Five spins coupled to three boson modes

X and Z are Pauli matrices, a string is a product of them, and a₁, a₂ and a₃ annihilate bosons. Enclose the lowest eigenvalue E₀ of
  (a) H = −2Z₁Z₅ − 2Z₂Z₃ − X₁ − 3X₂ − 3X₃ − 3X₄ − 3X₅ + 4a₁†a₁ + (a₁ + a₁†)(Z₁ + Z₂ + Z₃) + 4a₂†a₂ + (a₂ + a₂†)(Z₁ + 2Z₂ + 2Z₃ − Z₄) + a₃†a₃ + (a₃ + a₃†)(Z₁ + 2Z₃ − Z₄ + Z₅)
  (b) H = −Z₁Z₅ − Z₂Z₃ − 4X₁ − 2X₂ − X₃ − 2X₄ − 2X₅ + a₁†a₁ + (a₁ + a₁†)(Z₁ + Z₂ + Z₃) + a₂†a₂ + (a₂ + a₂†)(Z₁ + Z₂ + Z₃ − Z₄) + 4a₃†a₃ + (a₃ + a₃†)(2Z₁ + Z₃ + Z₄ + Z₅)
  (c) H = Z₁Z₅ − 2Z₂Z₃ − X₁ − 3X₂ − 4X₃ − 4X₄ − X₅ + a₁†a₁ + (a₁ + a₁†)(Z₁ + Z₂ + 2Z₃) + 4a₂†a₂ + (a₂ + a₂†)(Z₁ + Z₂ + Z₃ − Z₄) + a₃†a₃ + (a₃ + a₃†)(Z₁ + Z₃ + Z₄ + Z₅)

Bounds are rounded outwards (lower ones down, upper ones up). Percentages come from the rounded numbers as printed.

(a) A mode of frequency ω that couples to a spin operator Q has ωa†a + (a + a†)Q = ω(a + Q/ω)†(a + Q/ω) − Q²/ω. The first term is nonnegative, and is dropped. Here Q²/ω is
  (Z₁ + Z₂ + Z₃)²/4 = 3/4 + (1/2)Z₁Z₂ + (1/2)Z₁Z₃ + (1/2)Z₂Z₃, for a₁
  (Z₁ + 2Z₂ + 2Z₃ − Z₄)²/4 = 5/2 + Z₁Z₂ + Z₁Z₃ − (1/2)Z₁Z₄ + 2Z₂Z₃ − Z₂Z₄ − Z₃Z₄, for a₂
  (Z₁ + 2Z₃ − Z₄ + Z₅)²/1 = 7 + 4Z₁Z₃ − 2Z₁Z₄ + 2Z₁Z₅ − 4Z₃Z₄ + 4Z₃Z₅ − 2Z₄Z₅, for a₃
so H ≥ −41/4 + K, with K = −4Z₁Z₅ − (9/2)Z₂Z₃ − X₁ − 3X₂ − 3X₃ − 3X₄ − 3X₅ − (3/2)Z₁Z₂ − (11/2)Z₁Z₃ + (5/2)Z₁Z₄ + Z₂Z₄ + 5Z₃Z₄ − 4Z₃Z₅ + 2Z₄Z₅. On any set of mutually anticommuting strings P, Σ⟨P⟩² ≤ 1, because the operator Σ⟨P⟩P has the mean Σ⟨P⟩² and squares to that same number. These inequalities can be added with weights. The weighted sets
  3 × {X₂, Z₁Z₂}
  4 × {X₁, Z₁Z₃}
  7 × {X₃, Z₁Z₃}
  9 × {Z₂Z₃, X₂}
  5 × {X₄, Z₁Z₄}
  2 × {X₂, Z₂Z₄}
  5 × {X₃, Z₃Z₄}
  5 × {X₄, Z₃Z₄}
  8 × {Z₁Z₅, X₅}
  2 × {X₃, Z₃Z₅}
  6 × {X₅, Z₃Z₅}
  4 × {X₄, Z₄Z₅}
add up to 8⟨Z₁Z₅⟩² + 9⟨Z₂Z₃⟩² + 4⟨X₁⟩² + 14⟨X₂⟩² + 14⟨X₃⟩² + 14⟨X₄⟩² + 14⟨X₅⟩² + 3⟨Z₁Z₂⟩² + 11⟨Z₁Z₃⟩² + 5⟨Z₁Z₄⟩² + 2⟨Z₂Z₄⟩² + 10⟨Z₃Z₄⟩² + 8⟨Z₃Z₅⟩² + 4⟨Z₄Z₅⟩² ≤ 60. By Cauchy–Schwarz, with each squared coupling divided by its coefficient in that sum,
  ⟨K⟩² ≤ 60·(16/8 + (81/4)/9 + 1/4 + 9/14 + 9/14 + 9/14 + 9/14 + (9/4)/3 + (121/4)/11 + (25/4)/5 + 1/2 + 25/10 + 16/8 + 4/4) = 7485/7,
so E₀ ≥ −42.9500.

For an upper bound, give the spins (⟨Z⟩, ⟨X⟩) = (1, 0), (0.96, 0.28), (1, 0), (−0.96, 0.28), (0.96, 0.28), so that ⟨Q⟩ is 2.96 for a₁, 5.88 for a₂ and 4.92 for a₃. A coherent state with a = −⟨Q⟩/ω adds −⟨Q⟩²/ω, and ⟨H⟩ = −2·0.96 − 2·0.96 − 3·0.28 − 3·0.28 − 3·0.28 − 0.25·8.7616 − 0.25·34.5744 − 24.2064 = −41.4004.

Hence −42.9500 ≤ E₀ ≤ −41.4004, a gap of 3.7% of the trial energy's depth below the mean over all spin states with no bosons (at 0).

(b) Here Q²/ω is
  (Z₁ + Z₂ + Z₃)²/1 = 3 + 2Z₁Z₂ + 2Z₁Z₃ + 2Z₂Z₃, for a₁
  (Z₁ + Z₂ + Z₃ − Z₄)²/1 = 4 + 2Z₁Z₂ + 2Z₁Z₃ − 2Z₁Z₄ + 2Z₂Z₃ − 2Z₂Z₄ − 2Z₃Z₄, for a₂
  (2Z₁ + Z₃ + Z₄ + Z₅)²/4 = 7/4 + Z₁Z₃ + Z₁Z₄ + Z₁Z₅ + (1/2)Z₃Z₄ + (1/2)Z₃Z₅ + (1/2)Z₄Z₅, for a₃
so H ≥ −35/4 + K, with K = −2Z₁Z₅ − 5Z₂Z₃ − 4X₁ − 2X₂ − X₃ − 2X₄ − 2X₅ − 4Z₁Z₂ − 5Z₁Z₃ + Z₁Z₄ + 2Z₂Z₄ + (3/2)Z₃Z₄ − (1/2)Z₃Z₅ − (1/2)Z₄Z₅. The weighted sets
  7 × {X₁, Z₁Z₂}
  8 × {X₁, Z₁Z₃}
  1 × {X₃, Z₁Z₃}
  7 × {Z₂Z₃, X₂}
  2 × {Z₂Z₃, X₃}
  2 × {X₄, Z₁Z₄}
  4 × {X₄, Z₂Z₄}
  1 × {X₃, Z₃Z₄}
  2 × {X₄, Z₃Z₄}
  4 × {Z₁Z₅, X₅}
  1 × {X₅, Z₃Z₅}
  1 × {X₅, Z₄Z₅}
add up to 4⟨Z₁Z₅⟩² + 9⟨Z₂Z₃⟩² + 15⟨X₁⟩² + 7⟨X₂⟩² + 4⟨X₃⟩² + 8⟨X₄⟩² + 6⟨X₅⟩² + 7⟨Z₁Z₂⟩² + 9⟨Z₁Z₃⟩² + 2⟨Z₁Z₄⟩² + 4⟨Z₂Z₄⟩² + 3⟨Z₃Z₄⟩² + ⟨Z₃Z₅⟩² + ⟨Z₄Z₅⟩² ≤ 40. By Cauchy–Schwarz,
  ⟨K⟩² ≤ 40·(4/4 + 25/9 + 16/15 + 4/7 + 1/4 + 4/8 + 4/6 + 16/7 + 25/9 + 1/2 + 4/4 + (9/4)/3 + (1/4)/1 + (1/4)/1) = 36908/63,
so E₀ ≥ −32.9542.

For an upper bound, give the spins (⟨Z⟩, ⟨X⟩) = (−0.96, 0.28), (−1, 0), (−1, 0), (0.96, 0.28), (−0.8, 0.6), so that ⟨Q⟩ is −2.96 for a₁, −3.92 for a₂ and −2.76 for a₃. Then ⟨H⟩ = −(−0.96)·(−0.8) − (−1)·(−1) − 4·0.28 − 2·0.28 − 2·0.6 − 8.7616 − 15.3664 − 0.25·7.6176 = −30.6804.

Hence −32.9542 ≤ E₀ ≤ −30.6804, a gap of 7.4% of the trial energy's depth below the mean over all spin states with no bosons (at 0).

(c) Here Q²/ω is
  (Z₁ + Z₂ + 2Z₃)²/1 = 6 + 2Z₁Z₂ + 4Z₁Z₃ + 4Z₂Z₃, for a₁
  (Z₁ + Z₂ + Z₃ − Z₄)²/4 = 1 + (1/2)Z₁Z₂ + (1/2)Z₁Z₃ − (1/2)Z₁Z₄ + (1/2)Z₂Z₃ − (1/2)Z₂Z₄ − (1/2)Z₃Z₄, for a₂
  (Z₁ + Z₃ + Z₄ + Z₅)²/1 = 4 + 2Z₁Z₃ + 2Z₁Z₄ + 2Z₁Z₅ + 2Z₃Z₄ + 2Z₃Z₅ + 2Z₄Z₅, for a₃
so H ≥ −11 + K, with K = −Z₁Z₅ − (13/2)Z₂Z₃ − X₁ − 3X₂ − 4X₃ − 4X₄ − X₅ − (5/2)Z₁Z₂ − (13/2)Z₁Z₃ − (3/2)Z₁Z₄ + (1/2)Z₂Z₄ − (3/2)Z₃Z₄ − 2Z₃Z₅ − 2Z₄Z₅. The weighted sets
  4 × {X₁, Z₁Z₂}
  1 × {X₂, Z₁Z₂}
  12 × {X₃, Z₁Z₃}
  11 × {Z₂Z₃, X₂}
  1 × {Z₂Z₃, X₃}
  3 × {X₄, Z₁Z₄}
  1 × {X₄, Z₂Z₄}
  3 × {X₄, Z₃Z₄}
  2 × {Z₁Z₅, X₅}
  2 × {X₃, Z₃Z₅}
  2 × {X₅, Z₃Z₅}
  4 × {X₄, Z₄Z₅}
add up to 2⟨Z₁Z₅⟩² + 12⟨Z₂Z₃⟩² + 4⟨X₁⟩² + 12⟨X₂⟩² + 15⟨X₃⟩² + 11⟨X₄⟩² + 4⟨X₅⟩² + 5⟨Z₁Z₂⟩² + 12⟨Z₁Z₃⟩² + 3⟨Z₁Z₄⟩² + ⟨Z₂Z₄⟩² + 3⟨Z₃Z₄⟩² + 4⟨Z₃Z₅⟩² + 4⟨Z₄Z₅⟩² ≤ 46. By Cauchy–Schwarz,
  ⟨K⟩² ≤ 46·(1/2 + (169/4)/12 + 1/4 + 9/12 + 16/15 + 16/11 + 1/4 + (25/4)/5 + (169/4)/12 + (9/4)/3 + (1/4)/1 + (9/4)/3 + 4/4 + 4/4) = 495259/660,
so E₀ ≥ −38.3933.

For an upper bound, give the spins (⟨Z⟩, ⟨X⟩) = (1, 0), (0.96, 0.28), (0.96, 0.28), (0.8, 0.6), (0.96, 0.28), so that ⟨Q⟩ is 3.88 for a₁, 2.12 for a₂ and 3.72 for a₃. Then ⟨H⟩ = 0.96 − 2·0.96·0.96 − 3·0.28 − 4·0.28 − 4·0.6 − 0.28 − 15.0544 − 0.25·4.4944 − 13.8384 = −35.5396.

Hence −38.3933 ≤ E₀ ≤ −35.5396, a gap of 8.0% of the trial energy's depth below the mean over all spin states with no bosons (at 0).